Raising a lower bound a few operators at a time: two N–F σ bonds and two lone pairs of difluoramine

Difluoramine (F₂HN, SMILES FNF, with its heavy atoms numbered from the left). Bond lengths in Å: F1–N, N–F3 1.38. We keep 8 electrons in 6 localized RHF/6-31G orbitals, and freeze the other 18. Filled in the mean field: 1 = σ(F1–N), 2 = σ(N–F3), 3 = p(F3), 4 = sp(N). Empty: 5 = σ*(F1–N), 6 = σ*(N–F3).

Let a_p and b_p remove an up and a down electron from orbital p, and E_pq = a_p†a_q + b_p†b_q. Then H = Σ h_pq E_pq + ½ Σ (pq|rs) (E_pq E_rs − δ_qr E_ps) is defined by these rounded integrals, with h_pq = h_qp and (pq|rs) = (qp|rs) = (rs|pq). Any others are set to zero. That can drop small repulsion integrals, apart from their mean field, which we add to h. With that and the rounding, this H is only a model of the active space. Energies are in millihartree.
h11 = −4188, h22 = −4958, h33 = −4191, h44 = −4016, h55 = −3508, h66 = −4038, h12 = −115, h13 = −15, h14 = −167, h15 = 442, h16 = −86, h23 = 26, h24 = −167, h25 = 2, h26 = 59, h34 = 59, h35 = −9, h36 = −6, h45 = 45, h46 = −157, h56 = 52
(11|11) = 815, (11|22) = 402, (11|33) = 289, (11|44) = 480, (11|55) = 717, (11|66) = 454, (22|22) = 815, (22|33) = 698, (22|44) = 480, (22|55) = 454, (22|66) = 717, (33|33) = 920, (33|44) = 325, (33|55) = 318, (33|66) = 595, (44|44) = 824, (44|55) = 564, (44|66) = 564, (55|55) = 711, (55|66) = 520, (66|66) = 711
(12|12) = 10, (14|14) = 22, (15|15) = 218, (16|16) = 16, (23|23) = 46, (24|24) = 22, (25|25) = 16, (26|26) = 218, (36|36) = 25, (45|45) = 50, (46|46) = 50, (56|56) = 30
(11|12) = 10, (11|14) = 20, (11|15) = 94, (11|16) = −6, (11|25) = −32, (11|26) = 98, (11|35) = −11, (11|45) = −55, (11|46) = −14, (11|56) = −19, (22|12) = 10, (22|15) = −98, (22|16) = 32, (22|24) = 20, (22|25) = 6, (22|26) = −94, (22|35) = 8, (22|45) = 14, (22|46) = 55, (22|56) = −19, (33|12) = −5, (33|15) = −45, (33|16) = 26, (33|25) = 16, (33|26) = −220, (33|34) = 7, (33|35) = 21, (33|36) = 6, (33|45) = 11, (33|46) = 45, (33|56) = −21, (44|12) = 6, (44|14) = 18, (44|15) = −146, (44|16) = −7, (44|23) = −13, (44|24) = 18, (44|25) = 7, (44|26) = 146, (44|35) = −6, (44|56) = 31, (55|12) = 11, (55|14) = 14, (55|24) = 6, (55|25) = −22, (55|26) = 120, (55|35) = −10, (55|45) = −33, (55|46) = −6, (55|56) = −5, (66|12) = 11, (66|14) = 6, (66|15) = −120, (66|16) = 22, (66|24) = 14, (66|45) = 6, (66|46) = 33, (66|56) = −5
(12|15) = −16, (12|16) = 11, (12|25) = −11, (12|26) = 16, (12|56) = −13, (13|15) = −6, (14|15) = −16, (14|45) = −30, (14|46) = −5, (15|16) = −14, (15|25) = −5, (15|26) = −48, (15|45) = −11, (15|56) = −12, (16|25) = −11, (16|26) = −5, (16|46) = 9, (16|56) = −18, (23|24) = −7, (23|36) = −30, (23|46) = −6, (24|26) = 16, (24|45) = 5, (24|46) = 30, (25|26) = −14, (25|45) = 9, (25|56) = 18, (26|35) = −11, (26|46) = −11, (26|56) = 12, (45|46) = 12, (45|56) = 8, (46|56) = −8

E₀ is the lowest energy of this finite-basis H for N↑ = 4 up and N↓ = 4 down electrons. Write u_p = a_p†a_p and d_p = b_p†b_p for the occupations. ⟨H⟩ is linear in the moments, the expectation values of normal-ordered products, which make up the reduced density matrices (RDMs). As H is real, we can take the state to be real, so that a product and its adjoint have the same moment. We also average every state over exchanging up and down, so that ⟨d1⟩ = ⟨u1⟩ and so on. Minimizing ⟨H⟩ over all values of the moments that meet a chosen set of necessary conditions is a semidefinite program, and gives a lower bound (the variational 2-RDM method, or bootstrap).

The N-representability conditions that we impose are:
- Sum rules: ⟨(N↑ − 4)X⟩ = ⟨(N↓ − 4)X⟩ = 0, where X is 1, a_p†a_q or b_p†b_q.
- Box bounds: a product of occupations has a moment between 0 and 1, and any other moment is within ±0.5.
- ⟨A†A⟩ ≥ 0 for each single operator A that is a product of one or two creators or annihilators.
- The square O†O has ⟨O†O⟩ ≥ 0 for every real combination O of the operators in a chosen basis, so that their moment matrix ⟨A†B⟩ is positive semidefinite. It has a block for each way of changing N↑ and N↓, up to exchanging them: a†a (with b†b and 1), a†b, aa, ba, a†a†, a†b†, a and a†. Complete blocks give the P (pair), Q (hole pair) and G (particle–hole) conditions.

This H is small enough to diagonalize, so we do that first. To make a trial state, we take the main kets of the exact lowest state, and optimize and round their amplitudes. This trial state, which we don't normalize, gives an upper bound. In its kets, pq creates the singlet pair a_p†b_q† + a_q†b_p†, and pp creates a_p†b_p†.
ψ = 500|11 22 33 44⟩ − 59|11 33 44 66⟩ − 59|22 33 44 55⟩ − 19|11 22 33 55⟩ − 19|11 22 33 66⟩ − 11|11 24 33 66⟩ − 11|14 22 33 55⟩ − 8|11 22 44 66⟩ + 7|33 44 55 66⟩ − 6|11 22 33 56⟩ + 5|15 26 33 44⟩ + 4|11 22 33 46⟩ + 4|11 26 33 44⟩ + 4|11 33 44 56⟩ − 4|12 33 44 56⟩ − 4|15 22 33 44⟩ + 4|22 33 44 56⟩ − 3|11 22 33 45⟩ + 3|11 22 34 66⟩ − 3|12 33 44 55⟩ − 3|12 33 44 66⟩ + 2|11 24 33 55⟩ + 2|11 26 35 44⟩ − 2|11 33 44 55⟩ + 2|11 33 55 66⟩ + 2|14 22 33 66⟩ − 2|22 33 44 66⟩ + 2|22 33 55 66⟩
Its energy is U ≈ −20896.708, and its correlation energy, counted from its first ket, is 61. The orbitals hold 1.97, 1.97, 2.00, 1.99, 0.03 and 0.03 electrons, each rounded separately. By the gap we mean U minus the lower bound, and by a gain or loss a rise or fall of the lower bound. We also solve with complete blocks beforehand, and use that bound and E₀ to judge our progress and decide when to stop.

We start from 127 operators, and add 8 by a quick search that, after each solve, takes the candidate with the highest estimated gain per operator. That gives this basis:
Complete blocks: a, a†
Block a†a: all but a1†a3, a1†a4, a2†a3, a2†a4, a3†a1, a3†a2, a3†a6, a4†a1, a5†a3, a5†a4, a6†a3, a6†a4, b1†b3, b1†b4, b2†b3, b2†b4, b3†b2, b3†b5, b3†b6, b4†b2, b4†b5, b4†b6, b5†b3, b5†b4, b6†b3 and b6†b4
Block a†b: all but a1†b3, a1†b4, a2†b3, a2†b4, a3†b1, a3†b2, a3†b5, a3†b6, a4†b1, a4†b2, a4†b5, a4†b6, a5†b3, a5†b4, a6†b3 and a6†b4
Block aa: a2a1, a5a1, a6a1, a5a2, a6a2, a4a3, a6a5
Block ba: all but b3a1, b4a1, b3a2, b4a2, b1a3, b2a3, b5a3, b6a3, b1a4, b2a4, b5a4, b6a4, b3a5, b4a5, b3a6 and b4a6
Block a†a†: a1†a2†, a1†a5†, a1†a6†, a2†a5†, a2†a6†, a3†a4†, a5†a6†
Block a†b†: all but a1†b3†, a1†b4†, a2†b3†, a3†b1†, a3†b2†, a3†b5†, a4†b1†, a4†b2†, a4†b5†, a4†b6†, a5†b3†, a5†b4†, a6†b3† and a6†b4†
The bound is then −20914.95.

At each step we look for single operators or small groups that would rule out the current minimizer, and shortlist them, mainly by cheap estimates that use ψ. We try each candidate by solving again, and keep the one that raises the bound most per operator. Those that we show or work through are picked afterwards: the winner, and a sample that favours large gains and violations. Choices are made before rounding, and ties or very near ties are broken arbitrarily. Gains, losses and computed bounds follow from the rounded gaps, so a very small gain or loss shows as zero. Moments, matrix entries, weights and other diagnostics are each rounded from unrounded values, so they can disagree in the last digits, or show as zero when small. Numbers are computed in floating point unless they are called proved. Proved bounds are rounded outwards, and the windows between them come from the printed numbers, as do percentages. By the minimizer we mean the optimal moments, taken near their analytic centre if they aren't unique.

In tables, O combines the new operators, and perhaps some already in the basis, so that its square has a negative average at the minimizer.

Steps 1 to 9, showing only what we keep:
step | gap | add | O | ⟨O†O⟩ | in ψ | gain
1 | 18.24 | b6†b4 | a1†a6 + 0.8 a4†a6 + 0.2 b6†b4 + 0.1 b6†b1 | −0.018 | 0.036 | 4.91
2 | 13.33 | b5†b4 | a1†a5 − 0.8 a4†a5 + 0.2 b5†b1 − 0.1 b5†b4 | −0.015 | 0.0071 | 3.03
3 | 10.30 | a1†a4 | b1†b5 − 0.7 a1†a4 + 0.1 a5†a1 | −0.014 | 0.0084 | 1.40
4 | 8.90 | b5†b3 | a2†a6 + 0.3 a4†a6 + 0.2 a1†a5 + 0.1 b6†b2 − 0.05 b5†b3 | −0.0010 | 0.0026 | 1.22
5 | 7.68 | b2†b4 | b3†b4 − 0.7 a4†a2 + 0.7 b2†b4 − 0.3 a1†a2 | −0.0060 | 0.0052 | 0.76
6 | 6.92 | a1†b4† | a2†b2† + 0.9 a1†b4† + 0.2 a6†b6† | −0.0093 | 0.0064 | 1.02
7 | 5.90 | a5†a3 | (no short one found with round coefficients and a sizeable violation) | – | – | 0.35
8 | 5.55 | a2†b3† | a2†b3† − 0.6 a6†b1† | −0.012 | 0.0051 | 0.23
9 | 5.32 | a1†b4 | a4†b4 − 0.8 a1†b1 − 0.6 a5†b5 + 0.4 a1†b4 | −0.0015 | 0.0014 | 0.20

The dual solution is a certificate: it writes ⟨H⟩ as the bound plus nonnegative terms, such as weighted squares. A term's slack is its value in ψ, so the slacks add up to the gap and show where the bound, or ψ, falls short. In a tight certificate, an operator's square can therefore have a large weight only if the operator nearly annihilates ψ. A certificate's split into squares isn't unique, so squares that we quote in different places can come from different splits.

Step 10. The gap is 5.12. We try 29 candidates, and show 8.
Slack in each block or other part of the certificate, leaving out any that rounds to zero: a†a 3.4, a†b 0.6, ba 0.1, a†a† 0.2, a†b† 0.8.
Terms with most slack, taking at most one from each block: the square of a2†a6 + 0.98 d4 + 0.83 d5 − 3.02 + … with weight 364 has 0.9; the square of a4†b4† + 0.48 a3†b3† + 0.26 a1†b4† + 0.21 a2†b4† + … with weight 447 has 0.33; the square of a4†b4 − 0.95 a2†b6 + 0.9 a1†b5 + 0.33 a3†b3 + … with weight 96 has 0.25.
(a) The minimizer has ⟨a1†b3†b1a6⟩ = 0.011 (0.000 in ψ; coefficient 0 in ⟨H⟩), ⟨u1⟩ = 0.984, ⟨u6⟩ = 0.021, ⟨u1d1⟩ = 0.982 and ⟨u3d6⟩ = 0.020. For O = a1†b1 + a3†b6,
⟨O†O⟩ = [⟨u1⟩ − ⟨u1d1⟩] + [⟨u6⟩ − ⟨u3d6⟩] − 2⟨a1†b3†b1a6⟩ = 0.0020 + 0.0010 − 0.0220 = −0.0190, against 0.0014 in ψ.
Adding a3†b6 gains 0.02. The new minimizer satisfies this square mainly by moving ⟨a1†b3†b1a6⟩ from 0.011 to 0.000.
(b) The minimizer has ⟨a4†b5†b4a5⟩ = −0.0014 (0.0000 in ψ; coefficient 100 in ⟨H⟩, counting every term with this moment). For A = a4†b4, B = a5†b5, C = a1†b4 and D = a2†b4,
⟨A†A⟩ = ⟨u4⟩ − ⟨u4d4⟩ = 0.00195
⟨A†B⟩ = −⟨a4†b5†b4a5⟩ = 0.00144, ⟨B†B⟩ = ⟨u5⟩ − ⟨u5d5⟩ = 0.0032
⟨A†C⟩ = −⟨d4a1†a4⟩ = −0.00325, ⟨B†C⟩ = −⟨a1†b5†b4a5⟩ = −0.0002, ⟨C†C⟩ = ⟨u4⟩ − ⟨u1d4⟩ = 0.0144
⟨A†D⟩ = −⟨d4a2†a4⟩ = −0.00349, ⟨B†D⟩ = −⟨a2†b5†b4a5⟩ = 0.0005, ⟨C†D⟩ = −⟨d4a1†a2⟩ = 0.0002, ⟨D†D⟩ = ⟨u4⟩ − ⟨u2d4⟩ = 0.0145
So O = A − 0.4B + 0.2C + 0.2D has ⟨O†O⟩ = −0.00026, against 0.00047 in ψ.
Adding a2†b4 gains 0.21.
Gains from other candidates: a4†b5 → 0.13; b4a1 and b1a4 → 0.07; b4a2 and b2a4 → 0.06; a4†a5† → 0.06; a1†b3† → 0.11; a5†b4† → 0.09.
We keep a2†b4, which moves an electron from sp(N) to σ(N–F3) and flips its spin. Since a2†b4 puts an electron into the nearly full σ(N–F3), it nearly annihilates ψ, and its square averages to only 0.014 there. The new certificate has a2†b4 in the square of a4†b4 − 0.5 a2†b6 − 0.32 a2†b2 + 0.27 a2†b4 + …, with weight 197, and its cross terms with a2†b4 supply 53 of the coefficient 220 of ⟨d2a4†a6⟩ in ⟨H⟩.

Step 11. The gap is 4.91. We try 29 candidates, and show 8.
The off-diagonal moments that lower the minimizer's energy most, relative to ψ, are ⟨a1†b1†b5a5⟩ = −0.1191 (−0.1157 in ψ; coefficient 436 in ⟨H⟩), ⟨a1†b2†b6a5⟩ = 0.024 (0.018 in ψ; coefficient −192 in ⟨H⟩), ⟨a2†b2†b6a6⟩ = −0.1182 (−0.1157 in ψ; coefficient 436 in ⟨H⟩) and ⟨a4†a5⟩ = −0.012 (−0.006 in ψ; coefficient 180 in ⟨H⟩).
The minimizer has ⟨u2a3†a6⟩ = −0.006 (0.000 in ψ; coefficient 0 in ⟨H⟩) and ⟨u3u6⟩ = 0.0198 (0.0170 in ψ). For A = b3†b6, B = d2, C = u2 and D = d1,
⟨A†A⟩ = ⟨u6⟩ − ⟨u3u6⟩ = 0.0007
⟨A†B⟩ = ⟨u2a3†a6⟩ = −0.0058, ⟨B†B⟩ = ⟨u2⟩ = 0.9836
⟨A†C⟩ = ⟨d2a3†a6⟩ = −0.0020, ⟨B†C⟩ = ⟨u2d2⟩ = 0.9819, ⟨C†C⟩ = ⟨u2⟩ = 0.984
⟨A†D⟩ = ⟨u1a3†a6⟩ = 0.0020, ⟨B†D⟩ = ⟨u1u2⟩ = 0.969, ⟨C†D⟩ = ⟨u1d2⟩ = 0.969, ⟨D†D⟩ = ⟨u1⟩ = 0.984
So O = A + 0.6B − 0.4C − 0.2D has ⟨O†O⟩ = −0.0034, against 0.0021 in ψ.
Adding b3†b6 gains 0.02.
Other candidates:
add | O | ⟨O†O⟩ | in ψ | gain
a3†a6 | a3†a6 − 0.5 u1 + 0.5 u2 − 0.4 u5 + 0.4 d6 | −0.0059 | 0.0016 | 0.04
a3†b5 | a3†b5 + 0.9 a1†b1 | −0.0075 | 0.00088 | 0.07
a3†b6 | a1†b1 + a3†b6 | −0.018 | 0.0014 | 0.02
a5†b4 | a1†b5 + 0.24 a2†b6 − 0.11 a5†b1 + 0.03 a5†b4 + 0.01 a5†b2 + 0.01 a6†b1 | −0.00035 | 0.00059 | 0.17
a1†b3† | a1†b3† − 0.5 a6†b1† | −0.0068 | 0.0036 | 0.11
a4†b5† | a2†b3† − 0.6 a4†b5† | −0.0015 | 0.00083 | 0.10
a5†b4† | a6†b2† − 0.9 a5†b4† − 0.3 a5†b2† | −0.0017 | 0.0016 | 0.10
We keep a5†b4, which moves an electron from sp(N) to σ*(F1–N) and flips its spin.

Step 12. The gap is 4.74. We try 29 candidates, and show 7.
The minimizer has ⟨a1†b3†b1a5⟩ = 0.005 (0.000 in ψ; coefficient −24 in ⟨H⟩) and ⟨u5⟩ = 0.0205 (0.0170 in ψ). For A = a1†b5† and B = a3†b1†,
⟨A†A⟩ = 1 − ⟨u1⟩ − ⟨u5⟩ + ⟨u1d5⟩ = 0.000
⟨A†B⟩ = ⟨a1†b3†b1a5⟩ = 0.0050, ⟨B†B⟩ = 1 − ⟨u1⟩ − ⟨u3⟩ + ⟨u1d3⟩ = 0.000
So O = A − B has ⟨O†O⟩ = −0.010, against 0.0006 in ψ.
Adding a3†b1† gains 0.07.
Other candidates:
add | O | ⟨O†O⟩ | in ψ | gain
a5†a4 | (no short one found with round coefficients and a sizeable violation) | – | – | 0.16
b1†b3 | a1†a6 − 0.7 b1†b3 − 0.4 b1†b6 − 0.4 b4†b3 | −0.0054 | 0.0070 | 0.07
a3†b6 | a1†b1 + a3†b6 | −0.017 | 0.0014 | 0.02
a4†b5 | a2†b6 − 0.8 a4†b5 − 0.13 a6†b2 + 0.05 a5†b4 | −0.0021 | 0.0018 | 0.08
a4†b5† | a2†b3† − 0.8 a4†b5† + 0.6 a2†b6† | −0.0032 | 0.0018 | 0.11
a5†b4† | a6†b2† − 0.9 a5†b4† − 0.3 a5†b2† | −0.0022 | 0.0016 | 0.12
We keep a5†a4, which moves an electron from sp(N) to σ*(F1–N).

Step 13. The gap is 4.58. We try 28 candidates, and show 6.
Gains from some candidates: a1†a3 → 0.05; a3†a6 → 0.03; a3†b6 → 0.01; a4†b5 → 0.07; a4†b5† → 0.10; a5†b4† → 0.10.
A larger group can help where its members can't. So when progress is slow, we may also add many of a block's operators at once, and repeatedly drop those that the certificate needs least. Of the groups along the way that are small enough for one step (never over 14) and keep over 15% of the gain that the pruning starts with, we take the one that gains most per operator. Blocks that are hardly violated or lack fewer than four operators are left out. A dash means that the operators added gain too little to be worth pruning, or that pruning left no such group.
block | lowest eigenvalue if complete | missing operators | gain from all | group left by pruning | its gain | per operator
a†a | −0.0074 | 19 | 0.59 | a6†a4, b4†b5, b4†b6 | 0.17 | 0.057
a†b | −0.010 | 13 | 0.78 | a4†b5, a6†b4 | 0.23 | 0.12
ba | −0.0024 | 16 | 0.14 | – | – | –
a†a† | −0.0038 | 8 | 0.38 | a1†a3†, a2†a3†, a2†a4†, a3†a5†, a3†a6†, a4†a5†, a4†a6† | 0.33 | 0.047
a†b† | −0.0070 | 12 | 0.77 | a5†b4†, a6†b4† | 0.39 | 0.20
We keep a5†b4† and a6†b4†.

Step 14. The gap is 4.19. We try 29 candidates, and show 8.
The minimizer has ⟨a1†b3†b1a6⟩ = 0.010 (0.000 in ψ; coefficient 0 in ⟨H⟩), ⟨u1⟩ = 0.984, ⟨u6⟩ = 0.020, ⟨u1d1⟩ = 0.983 and ⟨u3d6⟩ = 0.020. For O = a1†b1 + a3†b6,
⟨O†O⟩ = [⟨u1⟩ − ⟨u1d1⟩] + [⟨u6⟩ − ⟨u3d6⟩] − 2⟨a1†b3†b1a6⟩ = 0.0010 + 0.0000 − 0.0200 = −0.0190, against 0.0014 in ψ.
Adding a3†b6 gains 0.01.
Other candidates:
add | O | ⟨O†O⟩ | in ψ | gain
a3†b5 | a3†b5 + 0.8 a1†b1 | −0.0033 | 0.00069 | 0.04
a4†b6 | a1†b5 − 0.6 a4†b6 − 0.13 a5†b1 + 0.03 a5†b4 | −0.0012 | 0.00088 | 0.11
a6†b4 | a2†b6 − 0.3 a5†b5 + 0.2 a1†b5 − 0.114 a6†b2 + 0.03 a6†b4 + 0.01 a5†b2 | −0.000071 | 0.00057 | 0.10
a4†a5† | a2†a6† − 0.7 a4†a5† − 0.2 a2†a5† | −0.0013 | 0.00083 | 0.10
a3†b1† | a3†b1† − 0.5 a1†b6† | −0.0065 | 0.0036 | 0.05
a4†b1† | a2†b3† + 0.7 a4†b1† + 0.6 a2†b4† − 0.5 a1†b2† | −0.00067 | 0.00029 | 0.04
a4†b6† | a3†b6† − 0.6 a4†b6† − 0.5 a5†b4† − 0.5 a6†b4† − 0.1 a6†b1† | −0.00067 | 0.0012 | 0.06
We keep a4†b6, which moves an electron from σ*(N–F3) to sp(N) and flips its spin. Since a4†b6 puts an electron into the nearly full sp(N), it nearly annihilates ψ, and its square averages to only 0.0021 there. The new certificate has a4†b6 in the square of a1†b5 − 0.84 a4†b4 − 0.63 a2†b6 − 0.3 a4†b6 + 0.28 a5†b5 + …, with weight 93, and its cross terms with a4†b6 supply 16 of the coefficient 32 of ⟨a4†b5†b6a5⟩ in ⟨H⟩.

Step 15. The gap is 4.08. We try 28 candidates, and show 7.
Gains from some candidates: a2†a4 → 0.04; a3†b6 → 0.01; a4†b5 → 0.09; b4a2 → 0.02; b4a2 and b2a4 → 0.04; a2†a3† → 0.05; a3†b1† → 0.05.
We again try pruning whole blocks.
block | lowest eigenvalue if complete | missing operators | gain from all | group left by pruning | its gain | per operator
a†a | −0.0061 | 19 | 0.57 | a4†a1, b1†b4, b4†b6 | 0.21 | 0.070
a†b | −0.0089 | 12 | 0.45 | a4†b1, a4†b2, a4†b5, a6†b4 | 0.27 | 0.068
ba | −0.0018 | 16 | 0.10 | – | – | –
a†a† | −0.0035 | 8 | 0.50 | a1†a3†, a2†a3†, a2†a4†, a3†a6†, a4†a5†, a4†a6† | 0.41 | 0.068
a†b† | −0.0070 | 10 | 0.37 | a3†b1†, a3†b2†, a3†b5†, a4†b5†, a4†b6† | 0.31 | 0.062
We keep a4†b5, which moves an electron from σ*(F1–N) to sp(N) and flips its spin.

Step 16. The gap is 3.99. We try 30 candidates.
As a check, we then solve for each operator not yet in block a†a, with these gains: a1†a3 → 0.05; a2†a3 → 0.01; a2†a4 → 0.05; a3†a1 → 0.03; a3†a2 → 0.04; a3†a6 → 0.02; a4†a1 → 0.09; a6†a3 → 0.01; a6†a4 → 0.06; b1†b3 → 0.04; b1†b4 → 0.04; b2†b3 → 0.01; b3†b2 → 0.03; b3†b5 → 0.04; b3†b6 → 0.02; b4†b2 → 0.06; b4†b5 → 0.07; b4†b6 → 0.07; b6†b3 → 0.01.
And for each not yet in block ba: b3a1 → 0.00; b4a1 → 0.02; b3a2 → 0.00; b4a2 → 0.02; b1a3 → 0.00; b2a3 → 0.00; b5a3 → 0.00; b6a3 → 0.01; b1a4 → 0.02; b2a4 → 0.02; b5a4 → 0.00; b6a4 → 0.00; b3a5 → 0.00; b4a5 → 0.00; b3a6 → 0.01; b4a6 → 0.00.
The best of these is also the best of our candidates. We keep a4†a1, which moves an electron from σ(F1–N) to sp(N). The new certificate has a4†a1 in the square of a4†a2 − 0.67 a4†a6 − 0.66 a4†a1 − 1.75 + …, with weight 49.

Step 17. The gap is 3.90. We try 30 candidates, and show 9.
The minimizer has ⟨u5⟩ = 0.0197 (0.0170 in ψ) and ⟨u6⟩ = 0.0203 (0.0173 in ψ). For A = a1†a5†, B = a4†a6† and C = a1†a6†,
⟨A†A⟩ = 1 − ⟨u1⟩ − ⟨u5⟩ + ⟨u1u5⟩ = 0.00005
⟨A†B⟩ = ⟨a1†a5†a6a4⟩ = 0.00070, ⟨B†B⟩ = 1 − ⟨u4⟩ − ⟨u6⟩ + ⟨u4u6⟩ = 0.0020
⟨A†C⟩ = −⟨a5†a6⟩ + ⟨u1a5†a6⟩ = 0.0006, ⟨B†C⟩ = −⟨a1†a4⟩ + ⟨u6a1†a4⟩ = −0.0034, ⟨C†C⟩ = 1 − ⟨u1⟩ − ⟨u6⟩ + ⟨u1u6⟩ = 0.013
So O = A − 0.6B − 0.2C has ⟨O†O⟩ = −0.00061, against 0.00062 in ψ.
Adding a4†a6† gains 0.04.
Other candidates:
add | O | ⟨O†O⟩ | in ψ | gain
b1†b4 | (no short one found with round coefficients and a sizeable violation) | – | – | 0.08
b3†b6 | b3†b6 − 0.4 d1 + 0.4 d2 + 0.3 u6 | −0.0052 | 0.0032 | 0.01
a3†b6 | a1†b1 + a3†b6 | −0.015 | 0.0014 | 0.01
a4†b2 | a1†b1 + 0.5 a2†b2 + 0.5 a4†b2 − 0.2 a1†b4 + 0.2 a2†b4 | −0.00062 | 0.0013 | 0.06
b4a2, b2a4 | b6a6 + 0.12 b2a2 + 0.05 b4a4 − 0.025 b4a2 − 0.025 b2a4 + 0.024 b3a3 | −0.00017 | 0.00058 | 0.05
a1†a4† | a2†a6† − 0.6 a1†a4† | −0.00080 | 0.00019 | 0.06
a2†a4† | a1†a5† + 0.7 a2†a4† | −0.0014 | 0.00020 | 0.06
a4†b6† | a3†b6† − 0.7 a4†b6† − 0.5 a5†b4† − 0.3 a6†b4† − 0.1 a1†b6† | −0.00074 | 0.0011 | 0.06
We keep b1†b4, which moves an electron from sp(N) to σ(F1–N). The new certificate has b1†b4 in the square of b1†b5 + 0.67 a4†a2 − 0.67 d1 + 0.41 b1†b4 + …, with weight 91, and its cross terms with b1†b4 supply 75 of the coefficient 180 of ⟨a4†a5⟩ in ⟨H⟩.

Step 18. The gap is 3.82. We try 30 candidates, and show 10.
Terms with most slack: the square of a2†a6 + 0.62 d5 + 0.59 d4 − 2.5 + … with weight 684 has 0.6; the square of a4†b4† + 0.35 a3†b3† + 0.23 a1†b4† + 0.23 a2†b4† + … with weight 560 has 0.24; the square of a1†b5 − 0.35 a2†b6 + 0.34 a4†b4 − 0.18 a1†b1 + … with weight 291 has 0.20.
The minimizer has ⟨d2a3†a4⟩ = −0.0014 (−0.0003 in ψ; coefficient 0 in ⟨H⟩). For A = a2†b3†, B = a4†b1†, C = a1†b2† and D = a2†b4†,
⟨A†A⟩ = 1 − ⟨u2⟩ − ⟨u3⟩ + ⟨u2d3⟩ = 0.00012
⟨A†B⟩ = ⟨a1†b4†b2a3⟩ = −0.00027, ⟨B†B⟩ = 1 − ⟨u1⟩ − ⟨u4⟩ + ⟨u1d4⟩ = 0.00171
⟨A†C⟩ = ⟨a1†b2†b3a2⟩ = 0.00025, ⟨B†C⟩ = ⟨a1†b2†b1a4⟩ = 0.00100, ⟨C†C⟩ = 1 − ⟨u1⟩ − ⟨u2⟩ + ⟨u1d2⟩ = 0.00243
⟨A†D⟩ = −⟨a3†a4⟩ + ⟨d2a3†a4⟩ = −0.00004, ⟨B†D⟩ = ⟨a1†b4†b2a4⟩ = −0.00058, ⟨C†D⟩ = ⟨a1†b2†b4a2⟩ = 0.00082, ⟨D†D⟩ = 1 − ⟨u2⟩ − ⟨u4⟩ + ⟨u2d4⟩ = 0.00171
So O = A + 0.5B − 0.4C + 0.4D has ⟨O†O⟩ = −0.00019, against 0.00015 in ψ.
Adding a4†b1† gains 0.03.
Other candidates:
add | O | ⟨O†O⟩ | in ψ | gain
b3†b6 | b3†b6 − 0.5 d1 + 0.5 d2 + 0.4 u6 − 0.4 d5 | −0.0058 | 0.0016 | 0.01
b4†b5 | (no short one found with round coefficients and a sizeable violation) | – | – | 0.07
a3†b6 | a1†b1 + a3†b6 | −0.018 | 0.0014 | 0.01
a4†b1 | a2†b2 + 0.7 a1†b1 + 0.7 a4†b1 + 0.2 a1†b4 + 0.2 a2†b1 − 0.2 a2†b4 | −0.00092 | 0.0015 | 0.07
a4†b2 | a1†b1 + 0.5 a2†b2 + 0.5 a4†b2 − 0.2 a1†b4 + 0.1 a2†b4 | −0.00049 | 0.0010 | 0.07
a4†a5† | a2†a6† − 0.6 a4†a5† − 0.2 a2†a5† | −0.00084 | 0.00065 | 0.07
a3†b1† | a3†b1† − 0.5 a1†b6† | −0.0067 | 0.0036 | 0.03
a4†b6† | a3†b6† − 0.6 a4†b6† − 0.4 a5†b4† − 0.3 a6†b4† | −0.00067 | 0.0010 | 0.07
a6†b3† | a6†b3† + 0.5 a3†b6† − 0.4 a6†b4† + 0.1 a2†b5† | −0.00059 | 0.00040 | 0.06
We keep b4†b5, which moves an electron from σ*(F1–N) to sp(N).

Step 19. The gap is 3.75. We try 30 candidates, and show 10.
Slack by part: single operators 0.01, a†a 2.19, a†b 0.42, ba 0.15, a†a† 0.16, a†b† 0.82.
(a) The minimizer has ⟨a1†b2†b1a2⟩ = 0.0012 (0.0003 in ψ; coefficient 20 in ⟨H⟩). For A = a2†b2, B = a1†b1, C = a4†b1 and D = a2†b4,
⟨A†A⟩ = ⟨u2⟩ − ⟨u2d2⟩ = 0.00173
⟨A†B⟩ = −⟨a1†b2†b1a2⟩ = −0.00122, ⟨B†B⟩ = ⟨u1⟩ − ⟨u1d1⟩ = 0.00137
⟨A†C⟩ = −⟨a1†b2†b4a2⟩ = −0.00079, ⟨B†C⟩ = −⟨d1a1†a4⟩ = −0.00102, ⟨C†C⟩ = ⟨u1⟩ − ⟨u1d4⟩ = 0.0048
⟨A†D⟩ = ⟨a2†a4⟩ − ⟨d2a2†a4⟩ = 0.00276, ⟨B†D⟩ = −⟨a1†b2†b1a4⟩ = −0.00101, ⟨C†D⟩ = −⟨a1†b2†b4a4⟩ = 0.0014, ⟨D†D⟩ = ⟨u4⟩ − ⟨u2d4⟩ = 0.0145
So O = A + 0.9B + 0.4C − 0.2D has ⟨O†O⟩ = −0.00034, against 0.0010 in ψ.
Adding a4†b1 gains 0.09.
(b) The minimizer has ⟨u2a3†a6⟩ = −0.004 (0.000 in ψ; coefficient 0 in ⟨H⟩) and ⟨u6⟩ = 0.0201 (0.0173 in ψ). For A = a2†a3† and B = a2†a6†,
⟨A†A⟩ = 1 − ⟨u2⟩ − ⟨u3⟩ + ⟨u2u3⟩ = 0
⟨A†B⟩ = −⟨a3†a6⟩ + ⟨u2a3†a6⟩ = −0.0022, ⟨B†B⟩ = 1 − ⟨u2⟩ − ⟨u6⟩ + ⟨u2u6⟩ = 0.0000
So O = A + B has ⟨O†O⟩ = −0.0044, against 0.00020 in ψ.
Adding a2†a3† gains 0.05.
(c) The minimizer has ⟨a1†b3†b1a6⟩ = 0.010 (0.000 in ψ; coefficient 0 in ⟨H⟩), ⟨u1⟩ = 0.984, ⟨u6⟩ = 0.020, ⟨u1d1⟩ = 0.983 and ⟨u3d6⟩ = 0.019. For O = a1†b1 + a3†b6,
⟨O†O⟩ = [⟨u1⟩ − ⟨u1d1⟩] + [⟨u6⟩ − ⟨u3d6⟩] − 2⟨a1†b3†b1a6⟩ = 0.0010 + 0.0010 − 0.0200 = −0.0180, against 0.0014 in ψ.
Adding a3†b6 gains 0.01.
Gains from other candidates: b1†b3 → 0.04; a4†b2 → 0.08; b4a1 → 0.02; b4a2, b1a4 and b2a4 → 0.07; b4a2 and b2a4 → 0.05; a2†a4† → 0.06; a3†b1† → 0.04.
We keep a4†b1, which moves an electron from σ(F1–N) to sp(N) and flips its spin.

Step 20. The gap is 3.66. We try 30 candidates, and show 6.
Off the diagonal, the energy is lowered most by ⟨a1†b2†b6a5⟩ = 0.027 (0.018 in ψ; coefficient −192 in ⟨H⟩), ⟨a1†b1†b5a5⟩ = −0.1183 (−0.1157 in ψ; coefficient 436 in ⟨H⟩), ⟨a4†b4†b6a6⟩ = −0.046 (−0.037 in ψ; coefficient 100 in ⟨H⟩) and ⟨a2†b2†b6a6⟩ = −0.1177 (−0.1157 in ψ; coefficient 436 in ⟨H⟩).
add | O | ⟨O†O⟩ | in ψ | gain
a3†b6 | a1†b1 + a3†b6 | −0.017 | 0.0014 | 0.01
a4†b2 | a1†b1 + a4†b2 − 0.5 a1†b4 + 0.5 a2†b4 − 0.5 a4†b1 + 0.2 a1†b2 | −0.0013 | 0.0029 | 0.06
b4a2, b2a4 | b6a6 + 0.12 b2a2 + 0.05 b4a4 − 0.024 b4a2 − 0.024 b2a4 + 0.02 b3a3 | −0.00015 | 0.00052 | 0.05
a4†a5† | a2†a6† − 0.5 a4†a5† − 0.2 a2†a5† | −0.00060 | 0.00051 | 0.06
a1†b3† | a1†b3† − 0.5 a6†b1† | −0.0065 | 0.0036 | 0.06
a6†b3† | a6†b3† − 0.6 a2†b3† + 0.5 a3†b6† − 0.3 a6†b4† | −0.00068 | 0.00022 | 0.07
We keep a6†b3†, which puts a pair into p(F3) and σ*(N–F3). The new certificate has a6†b3† in the square of a6†b3† − 0.97 a2†b3† − 0.17 a6†b4† + 0.15 a5†b1† + …, with weight 184, and its cross terms with a6†b3† supply −359 of the coefficient −880 of ⟨d3a2†a6⟩ in ⟨H⟩.

Step 21. The gap is 3.59. We try 30 candidates, and show 5.
Gains from some candidates: b4†b6 → 0.02; a3†b6 → 0.01; b4a1 → 0.01; b4a2 and b2a4 → 0.04; a2†a3† → 0.06.
We again try pruning whole blocks.
block | lowest eigenvalue if complete | missing operators | gain from all | group left by pruning | its gain | per operator
a†a | −0.0075 | 16 | 0.27 | a3†a2, a6†a4, b4†b6 | 0.10 | 0.033
a†b | −0.0087 | 10 | 0.19 | a4†b2, a6†b4 | 0.08 | 0.040
ba | −0.0018 | 16 | 0.08 | – | – | –
a†a† | −0.0050 | 8 | 0.46 | a2†a3†, a2†a4†, a3†a6†, a4†a5†, a4†a6† | 0.32 | 0.064
a†b† | −0.0077 | 9 | 0.20 | a3†b1†, a3†b2†, a4†b6†, a5†b3† | 0.16 | 0.040
We keep a2†a3†, a2†a4†, a3†a6†, a4†a5† and a4†a6†.

Steps 22 to 24, showing only what we keep:
step | gap | add | O | ⟨O†O⟩ | in ψ | gain
22 | 3.27 | a1†b3† | a1†b3† − 0.5 a6†b1† | −0.0057 | 0.0036 | 0.06
23 | 3.21 | a1†a4† | a2†a6† − 0.6 a1†a4† | −0.00060 | 0.00019 | 0.06
24 | 3.15 | a6†a4 | (no short one found with round coefficients and a sizeable violation) | – | – | 0.05

At step 24 we also tried adding many operators at once and pruning them, but got no better small group. With 29 operators added, the bound is −20899.81 and the gap is 3.10. We stop here, because little is left to gain in this way.

Gains from completing one block: a†a → 0.21; a†b → 0.16; aa → 0.00; ba → 0.11; a†a† → 0.07; a†b† → 0.14.
Completing every block, which gives all of P, Q and G, would leave a gap of 2.567. Adding the T1 and T2 conditions as well, ⟨O†O + OO†⟩ ≥ 0 for every cubic O, would leave 0.364.

Call an orbital full if it holds over 1.5 electrons in ψ, empty if under 0.5, and otherwise half-full. This is what the bound loses when a whole class of operators is taken out of the basis, leaving aside the constant and any linear operators:
takes electrons from | puts them into | operators | loss
full | full | 34 | 316
empty | full | 18 | 109.1
full | empty | 19 | 45.2
empty | empty | 12 | 71.5
full, full | – | 10 | 0.69
empty, full | – | 12 | 0.15
empty, empty | – | 5 | 0.69
– | full, full | 17 | 98.5
– | empty, full | 19 | 30.1
– | empty, empty | 5 | 12.09

The sum-of-squares certificate for the conditions that we chose, rounded to rational numbers and verified in exact arithmetic, proves E₀ ≥ −20899.81. These are some of its main squares:
weight | operator | slack
638 | a2†a6 + 0.58 b2†b6 + 0.45 d4 − 1.54 + … | 0.31
559 | b1†b5 + 0.72 a1†a5 − 0.17 u4 + 0.14 d5 + … | 0.22
382 | a2†b2† − 0.46 a2†b6† + 0.24 a6†b2† − 0.16 a6†b3† + … | 0.06
332 | a1†b5 − 0.17 a1†b1 + 0.14 a6†b6 − 0.13 a4†b6 + … | 0.13
325 | a1†b1† + 0.4 a1†b5† + 0.12 a2†b4† + 0.12 a5†b5† + … | 0.04
255 | b2†b6 + 0.42 d2 + 0.35 d6 − 0.89 + … | 0.18
To see why a1†b1† and a5†b5† go together, note that a1†b1†|22 33 44 55⟩ = a5†b5†|11 22 33 44⟩. These kets have amplitudes −59 and 500 in ψ, so they cancel in a1†b1† + 0.12 a5†b5†. Its square averages to 0.00017 in ψ, against 0.014 for a1†b1† alone.
Note that d2|11 22 33 44⟩ = |11 22 33 44⟩. So this ket of ψ is annihilated by d2 − 1. Its square averages to 0.015 in ψ, against 1.0 for d2 alone.

With the trial state, we have proved −20899.81 ≤ E₀ ≤ −20896.70, a window of 3.11, or 5.1% of ψ's correlation energy. Our earlier diagonalization gave E₀ ≈ −20897.06, so the lower bound is off by 2.75 and the upper by 0.36.